Free energy of a mixed-spin Heisenberg cluster on a bipyramid over a 5-gon

Quantum spins a, g of size 2 and b, c, d, e, f of size 1/2 have H = ΣJ S·S′ = a·b + a·c + a·d + a·e + a·f + b·g + c·g + d·g + e·g + f·g + 2 (b·c + b·f + c·d + d·e + e·f). With ħ and Boltzmann's constant 1, bound F = −T ln Z at T = 2.

Bounds are rounded outwards (lower ones down, upper ones up), and the gaps between them come from the printed numbers.

There are 5² × 2⁵ = 800 states. With X = S(S + 1) = 6 and 3/4, the means mₙ of Hⁿ over them are m₁ = 0, m₂ = ΣJ²XX′/3 = (10×(3/4)×6 + 5×4×(3/4)²)/3 = 75/4 and, with ten triangles, m₃ = (2/3)ΣΠ(JX) − ΣJ³XX′/6 = (2/3)(10×27/4) − (135/2)/6 = 135/4. Exact integer traces give the next ones as 17745/16, 22935/4, 6956775/64, 57035265/64.

Adding angular momenta, b·(a + g) ≥ −5/2, c·(a + g) ≥ −5/2, d·(a + g) ≥ −5/2, e·(a + g) ≥ −5/2, f·(a + g) ≥ −5/2, 2 c·(b + d) ≥ −2, 2 f·(b + e) ≥ −2 and 2 d·e ≥ −3/2, so H ≥ −18. Parallel spins give the ceiling 25/2.

Z/800 is the mean over the spectrum of φ(x) = exp(−(1/2)x), whose derivatives alternate in sign. A Gauss, Radau or Lobatto rule replaces the spectrum by a few weighted nodes with the same first K moments. It fixes none, one or both of those two ends as nodes, and the others are the roots of an orthogonal polynomial. By Hermite's remainder it overestimates Z if it has a node at −18, and otherwise underestimates it.
K = 2: Radau gives (25/457) φ(−18) + (432/457) φ(25/24) ≈ 443.3 + 0.6, so F ≥ −25.561.
   Radau gives (25/28) φ(−3/2) + (3/28) φ(25/2) ≈ 1.890 + 0.0002, so F ≤ −14.642.
K = 3: Lobatto gives 0.019772 φ(−18) + 0.9038 φ(−73/110) + 0.07645 φ(25/2) ≈ 160.21 + 1.26 + 0.0001, so F ≥ −23.538.
   Gauss, from the roots of 20x² − 36x − 375, gives 0.6017 φ((9 − 2√489)/10) + 0.3983 φ((9 + 2√489)/10) ≈ 3.502 + 0.028, so F ≤ −15.891.
K = 4: Radau, from the roots of 9004x² − 34044x − 150245, gives 0.0054973 φ(−18) + 0.6951 φ(−2.611) + 0.2994 φ(6.392) ≈ 44.55 + 2.56 + 0.01, so F ≥ −21.075.
   Radau, from the roots of 230x² + 515x − 2919, gives 0.396842 φ(−4.85383) + 0.5678 φ(2.615) + 0.03532 φ(25/2) ≈ 4.4938 + 0.1536 + 0.0001, so F ≤ −16.441.
K = 5: Lobatto, from the roots of 166216x² + 134894x − 2266969, gives 0.0016545 φ(−18) + 0.4781 φ(−4.121) + 0.4900 φ(3.310) + 0.03026 φ(25/2) ≈ 13.407 + 3.753 + 0.094 + 6×10⁻⁵, so F ≥ −19.066.
   Gauss, from the roots of x³ − 4.456x² − 51.13x + 49.80, gives 0.2677 φ(−5.813) + 0.6274 φ(0.9159) + 0.1049 φ(9.353) ≈ 4.897 + 0.397 + 0.001, so F ≤ −16.702.
K = 6: Radau, from the roots of x³ − 6.6174x² − 42.957x + 85.866, gives 0.0006267 φ(−18) + 0.34327 φ(−5.1017) + 0.5769 φ(1.676) + 0.07924 φ(10.04) ≈ 5.078 + 4.400 + 0.250 + 0.001, so F ≥ −17.920.
   Radau, from the roots of x³ + 2.49796x² − 35.5589x − 38.4557, gives 0.153542 φ(−6.86284) + 0.5714 φ(−1.037) + 0.2524 φ(5.402) + 0.02265 φ(25/2) ≈ 4.748 + 0.960 + 0.017 + 4×10⁻⁵, so F ≤ −16.858.

Twenty traces took 0.3 s. Gaps are relative to −T ln 800 − F, which is 3.56 at the last row's midpoint, and some odd K are skipped.
K | F ≥ | F ≤ | gap
6 | −17.920 | −16.858 | 30%
7 | −17.189 | −16.901 | 8.1%
8 | −17.022 | −16.925 | 2.7%
9 | −16.951 | −16.931 | 0.56%
10 | −16.9387 | −16.9331 | 0.16%
12 | −16.93390 | −16.93366 | 0.0067%
14 | −16.9336937 | −16.9336870 | 0.00019%
15 | −16.93368812 | −16.93368745 | 1.9×10⁻⁵%
For the lower bound at K = 6, the bond-by-bond floor −45/2 gives −19.128, and the floor −10.01 from a certified diagonalization gives −17.054.

The susceptibility has χT = tr M²e^(−H/T)/Z, with M = ΣSᶻ. The same rules bound that trace, on the spectrum weighted by M², and it is divided by the opposite bound on Z. The mean of M² over all states is ΣX/3 = 21/4, that of M²H is (2/9)ΣJXX′ = 45/4, and higher powers of H give 2295/16, 930, 744565/64, 7156045/64. With K = 12:
T | F ≥ | F ≤ | χT ≥ | χT ≤
8 | −54.566 | −54.565 | 4.152 | 4.153
4 | −28.771 | −28.770 | 3.502 | 3.503
2 | −16.934 | −16.933 | 2.830 | 2.832
1 | −12.43 | −12.25 | 1.83 | 2.79
1/2 | −14.39 | −10.69 | 0.0008 | no useful bound